Density-matrix bounds for PH₂⁻ as the P–H1 bond stretches, (8e, 6o)

The model geometry is C2v, with these bond lengths in Å: each P–H 1.45. Angle: H1–P–H2 91°. From there P–H1 is set to r = 1.2, 1.45, 1.7, 2.1, 2.5, 2.9 and 3.6 Å, the pieces moving rigidly. At each point H is the Coulomb Hamiltonian of 8 electrons in the 6 natural orbitals of a ¹A′ CASSCF/def2-TZVP solution, with 5 inner orbitals (4 a′, 1 a″) kept full. This finite model is defined by its integrals in double precision, and its lower bounds say nothing about the continuum.

Orbitals at 1.45 Å (Cs labels; main atomic weights):
1 (a″): P 3pπ
2 (a′): on P; P 3s 80%, H 1s 8%
3 (a′): σ(P–H); P 3p 57%, H 1s 42%
4 (a′): σ(P–H); H 1s 57%, P 3p 42%
5 (a′): σ*(P–H); P 3p 57%, H 1s 42%
6 (a′): σ*(P–H); H 1s 47%, P 3p 35%

E(r) is H's lowest singlet eigenvalue, in millihartree (mEh) from −341.873 hartree. The correlation energy will mean its depth below the restricted Hartree–Fock solution of H that is reached from Φ, the closed-shell determinant of these orbitals with most weight in that state. How do the lower bounds hold up along this path, and do MP2 or coupled cluster fall below them?

Energy bounds are rounded outwards (lower ones down, upper ones up), and MP2, CCSD and CCSD(T) energies towards E. The bounds' gaps, and the percentages that follow, come from the printed numbers.

⟨H⟩ is linear in the one- and two-electron density matrices (the moments), so its minimum under conditions that every state obeys is a lower bound, here certified in interval arithmetic. The minimizing moments are called the optimum. With annihilators a, occupations n = a†a and their total N, ⟨B†B⟩ ≥ 0 for any linear combination B of monomials aa (D), a†a† (Q) or a†a (G). For aaa (T1) or a†aa (T2), the three-electron terms cancel in ⟨B†B + BB†⟩ ≥ 0. The moments are spin-invariant, and obey the sum rules ⟨X(N − 8)⟩ = ⟨XS_z⟩ = 0 for X = 1 or a†a.

Full CI gives the trial state Ψ (¹A′), which is numerically exact, so the gaps below are the lower bounds' own slack.
r | natural occupations | weight of Φ | correlation energy | E ≤
1.2 Å | 2.00 2.00 1.99 1.97 0.03 0.02 | 0.98 | 28.6 | −0.596
1.45 Å | 2.00 2.00 1.98 1.97 0.03 0.02 | 0.97 | 32.4 | −32.318
1.7 Å | 2.00 2.00 1.98 1.95 0.05 0.03 | 0.96 | 38.2 | −20.331
2.1 Å | 2.00 2.00 1.97 1.90 0.11 0.03 | 0.93 | 49.5 | 14.676
2.5 Å | 2.00 2.00 1.97 1.81 0.19 0.03 | 0.89 | 61.8 | 43.589
2.9 Å | 2.00 2.00 1.97 1.70 0.30 0.03 | 0.84 | 76.2 | 63.090
3.6 Å | 2.00 2.00 1.97 1.43 0.57 0.03 | 0.71 | 109 | 79.890

Lower bounds, with each gap as a share of the correlation energy:
r | DQ | DQG | DQG+T1 | DQG+T1+T2
1.2 Å | −18.95 (64%) | −1.843 (4.4%) | −1.253 (2.3%) | −0.601 (0.017%)
1.45 Å | −45.28 (40%) | −33.363 (3.2%) | −32.785 (1.4%) | −32.321 (0.0093%)
1.7 Å | −36.85 (43%) | −21.623 (3.4%) | −20.894 (1.5%) | −20.336 (0.013%)
2.1 Å | −2.58 (35%) | 12.973 (3.4%) | 13.944 (1.5%) | 14.668 (0.016%)
2.5 Å | 26.12 (28%) | 41.642 (3.2%) | 42.776 (1.3%) | 43.578 (0.018%)
2.9 Å | 44.79 (24%) | 61.01 (2.7%) | 62.214 (1.1%) | 63.079 (0.014%)
3.6 Å | 59.4 (19%) | 77.88 (1.8%) | 78.991 (0.82%) | 79.880 (0.0092%)
mean seconds | 0.04 | 0.08 | 0.1 | 0.7

Next is the DQG optimum, uncertified. An eigenvalue is the least value of a condition's mean square over B with coefficients of norm 1 (– if above −10⁻⁵).
r | DQG gap | largest difference from Ψ's occupations | T1 eigenvalue | T2 eigenvalue | gap closed by T1
1.2 Å | 1.247 | 0.0017 | −0.0011 | −0.0022 | 47%
1.45 Å | 1.045 | 0.0018 | −0.0010 | −0.0023 | 55%
1.7 Å | 1.292 | 0.0026 | −0.0014 | −0.0029 | 56%
2.1 Å | 1.703 | 0.0038 | −0.0024 | −0.0047 | 57%
2.5 Å | 1.947 | 0.0040 | −0.0032 | −0.0062 | 58%
2.9 Å | 2.08 | 0.0031 | −0.0039 | −0.0076 | 58%
3.6 Å | 2.01 | 0.0086 | −0.0049 | −0.0087 | 55%

At 1.45 Å, Ψ has the leading weights |222200⟩ 0.974, |221111⟩ 0.010, |222020⟩ 0.0053 (digits are occupations of that point's natural orbitals, in order). The DQG optimum violates T2, for example on orbitals 3, 4 [σ(P–H)] and 5 [σ*(P–H)]. Take B₁ = a†₄↓a₅↑a₃↑ and B₂ = a†₃↓a₅↑a₄↑ (braces are anticommutators).
rounded mean of | Ψ | DQG
{B₁†, B₁} = n₃↑(1−n₄↓)n₅↑ + (1−n₃↑)n₄↓(1−n₅↑) = n₄↓ − n₃↑n₄↓ + n₃↑n₅↑ − n₄↓n₅↑ | 0.0083 | 0.0096
{B₂†, B₂} = (1−n₃↓)n₄↑n₅↑ + n₃↓(1−n₄↑)(1−n₅↑) | 0.0056 | 0.0034
{B₁†, B₂} = −[n₅↑ + (1−n₅↑)]a†₃↑a†₃↓a₄↓a₄↑ = −a†₃↑a†₃↓a₄↓a₄↑ | −0.0064 | −0.0064
In the last column the cross term's size exceeds the Cauchy–Schwarz limit √(0.0096×0.0034) = 0.0057. For B = B₁ + 2B₂, ⟨B†B + BB†⟩ = 0.0096 + 4×0.0034 − 4×0.0064 = −0.0024, against 0.0051 in Ψ. Alone, this 2×2 block gives E ≥ −33.309, closing 5.2% of the gap.

That optimum also violates T1, for example on orbitals 3, 4 [σ(P–H)] and 6 [σ*(P–H)]. Take B₁ = a₆↑a₄↓a₄↑ and B₂ = a₆↑a₃↓a₃↑.
rounded mean of | Ψ | DQG
{B₁†, B₁} = n₄↑n₄↓n₆↑ + (1−n₄↑)(1−n₄↓)(1−n₆↑) = 1 − n₄↑ − n₄↓ − n₆↑ + n₄↑n₄↓ + n₄↑n₆↑ + n₄↓n₆↑ | 0.0088 | 0.0099
{B₂†, B₂} = n₃↑n₃↓n₆↑ + (1−n₃↑)(1−n₃↓)(1−n₆↑) | 0.0058 | 0.0033
{B₁†, B₂} = [n₆↑ + (1−n₆↑)]a†₄↑a†₄↓a₃↓a₃↑ = a†₄↑a†₄↓a₃↓a₃↑ | 0.0064 | 0.0064
In the last column the cross term's size exceeds the Cauchy–Schwarz limit √(0.0099×0.0033) = 0.0057. For B = B₁ − 2B₂, ⟨B†B + BB†⟩ = 0.0099 + 4×0.0033 − 4×0.0064 = −0.0025, against 0.0064 in Ψ. Alone, this 2×2 block gives E ≥ −33.313, closing 4.8% of the gap.

At 2.9 Å, where the DQG gap is largest in mEh, Ψ has the leading weights |222200⟩ 0.837, |222020⟩ 0.147, |220202⟩ 0.011. The DQG optimum violates T1, for example on orbitals 3 [σ(P–H2)], 4 [σ(P–H1)], 5 [σ*(P–H1)] and 6 [σ*(P–H2)]. Take B₁ = a₆↓a₆↑a₄↑, B₂ = a₆↑a₅↓a₃↑ and B₃ = a₆↓a₅↑a₃↑.
rounded mean of | Ψ | DQG
{B₁†, B₁} = n₄↑n₆↑n₆↓ + (1−n₄↑)(1−n₆↑)(1−n₆↓) = 1 − n₄↑ − n₆↑ − n₆↓ + n₄↑n₆↑ + n₄↑n₆↓ + n₆↑n₆↓ | 0.1581 | 0.1565
{B₂†, B₂} = n₃↑n₅↓n₆↑ + (1−n₃↑)(1−n₅↓)(1−n₆↑) | 0.0007 | 0.0013
{B₃†, B₃} = n₃↑n₅↑n₆↓ + (1−n₃↑)(1−n₅↑)(1−n₆↓) | 0.0008 | 0.0007
{B₁†, B₂} = −[n₆↑ + (1−n₆↑)]a†₄↑a†₆↓a₅↓a₃↑ = −a†₄↑a†₆↓a₅↓a₃↑ | 0.0052 | 0.0136
{B₁†, B₃} = [n₆↓ + (1−n₆↓)]a†₄↑a†₆↑a₅↑a₃↑ = a†₄↑a†₆↑a₅↑a₃↑ | −0.0056 | −0.0124
{B₂†, B₃} = [n₃↑ + (1−n₃↑)]a†₅↓a†₆↑a₆↓a₅↑ = a†₅↓a†₆↑a₆↓a₅↑ | −0.0006 | −0.0001
For B = B₁ − 4B₂ + 5B₃, the last column gives ⟨B†B + BB†⟩ = 0.1565 + 16×0.0013 + 25×0.0007 − 8×0.0136 − 10×0.0124 + 40×0.0001 = −0.0340, against 0.1157 in Ψ. Alone, this 3×3 block gives E ≥ 61.04, closing 1.4% of the gap.

That optimum also violates T2, for example on orbitals 3 [σ(P–H2)], 5 [σ*(P–H1)] and 6 [σ*(P–H2)]. Take B₁ = a†₃↓a₅↑a₃↑ and B₂ = a†₅↓a₆↑a₃↑.
rounded mean of | Ψ | DQG
{B₁†, B₁} = n₃↑(1−n₃↓)n₅↑ + (1−n₃↑)n₃↓(1−n₅↑) = n₃↓ − n₃↑n₃↓ + n₃↑n₅↑ − n₃↓n₅↑ | 0.0003 | 0.0000
{B₂†, B₂} = n₃↑(1−n₅↓)n₆↑ + (1−n₃↑)n₅↓(1−n₆↑) | 0.0007 | 0.0000
{B₁†, B₂} = [n₃↑ + (1−n₃↑)]a†₅↑a†₅↓a₆↑a₃↓ = a†₅↑a†₅↓a₆↑a₃↓ | 0.0000 | 0.0013
In the last column B₁ has a mean square of about zero, which by Cauchy–Schwarz leaves no room for such a cross term. For B = B₁ − B₂, ⟨B†B + BB†⟩ = 0.0000 + 0.0000 − 2×0.0013 = −0.0026, against 0.0010 in Ψ. Alone, this 2×2 block gives E ≥ 61.03, closing 1.0% of the gap.

At 3.6 Å, Ψ has the leading weights |222200⟩ 0.705, |222020⟩ 0.279, |220202⟩ 0.0090. The DQG optimum violates T2, for example on orbitals 3 [σ(P–H2)], 4 [σ(P–H1)] and 5 [σ*(P–H1)]. Take B₁ = a†₃↓a₄↑a₃↑ and B₂ = a†₃↓a₅↑a₃↑.
rounded mean of | Ψ | DQG
{B₁†, B₁} = n₃↑(1−n₃↓)n₄↑ + (1−n₃↑)n₃↓(1−n₄↑) = n₃↓ − n₃↑n₃↓ + n₃↑n₄↑ − n₃↓n₄↑ | 0.0001 | 0.0002
{B₂†, B₂} = n₃↑(1−n₃↓)n₅↑ + (1−n₃↑)n₃↓(1−n₅↑) | 0.0003 | −0.0001
{B₁†, B₂} = [n₃↑(1−n₃↓) − (1−n₃↑)n₃↓]a†₄↑a₅↑ = (n₃↑ − n₃↓)a†₄↑a₅↑ | 0.0000 | −0.0014
The last column's −0.0001 for B₂ is already impossible, and the cross term makes it worse. For B = B₁ + B₂, ⟨B†B + BB†⟩ = 0.0002 − 0.0001 − 2×0.0014 = −0.0027, against 0.0004 in Ψ. Alone, this 2×2 block, the better of two tried, gives E ≥ 77.906, closing 1.3% of the gap.

MP2, CCSD (iterated from the CISD amplitudes) and CCSD(T) are floating-point values for the same H, on the restricted Hartree–Fock solution that Φ relaxes to. A value below a lower bound is marked with the first rung that shows it. A ? means that the printed bounds do not decide. Unmarked values lie above E.
r | HOMO–LUMO gap (hartree) | MP2 | CCSD | CCSD(T)
1.2 Å | 0.63 | 8.4 | −0.525 | −0.576
1.45 Å | 0.64 | −21.4 | −32.273 | −32.305
1.7 Å | 0.56 | −6.5 | −20.281 | −20.318
2.1 Å | 0.44 | 34.4 | 14.747 | 14.688
2.5 Å | 0.37 | 69.9 | 43.690 | 43.588 ?
2.9 Å | 0.33 | 96.8 | 63.226 | 63.049 < DQG+T1+T2
3.6 Å | 0.23 | 127.9 | 80.033 | 79.59 < DQG+T1+T2
CCSD(T) is below this H's exact energy at 2.9 Å and 3.6 Å, at 3.6 Å by at least 79.880 − 79.59 = 0.29 mEh (0.27% of the correlation energy).

One point's lower bound and another's upper bound enclose E(3.6 Å) − E(1.45 Å), which the trial energies put at 112.208.
conditions | at least | at most | width over that
DQG | 77.88 − (−32.318) = 110.198 | 79.890 − (−33.363) = 113.253 | 2.7%
DQG+T1 | 78.991 − (−32.318) = 111.309 | 79.890 − (−32.785) = 112.675 | 1.2%
DQG+T1+T2 | 79.880 − (−32.318) = 112.198 | 79.890 − (−32.321) = 112.211 | 0.012%
DQG proves that 1.45 Å is the lowest of these points in this orbital space, whereas DQ cannot rule out 1.7 Å.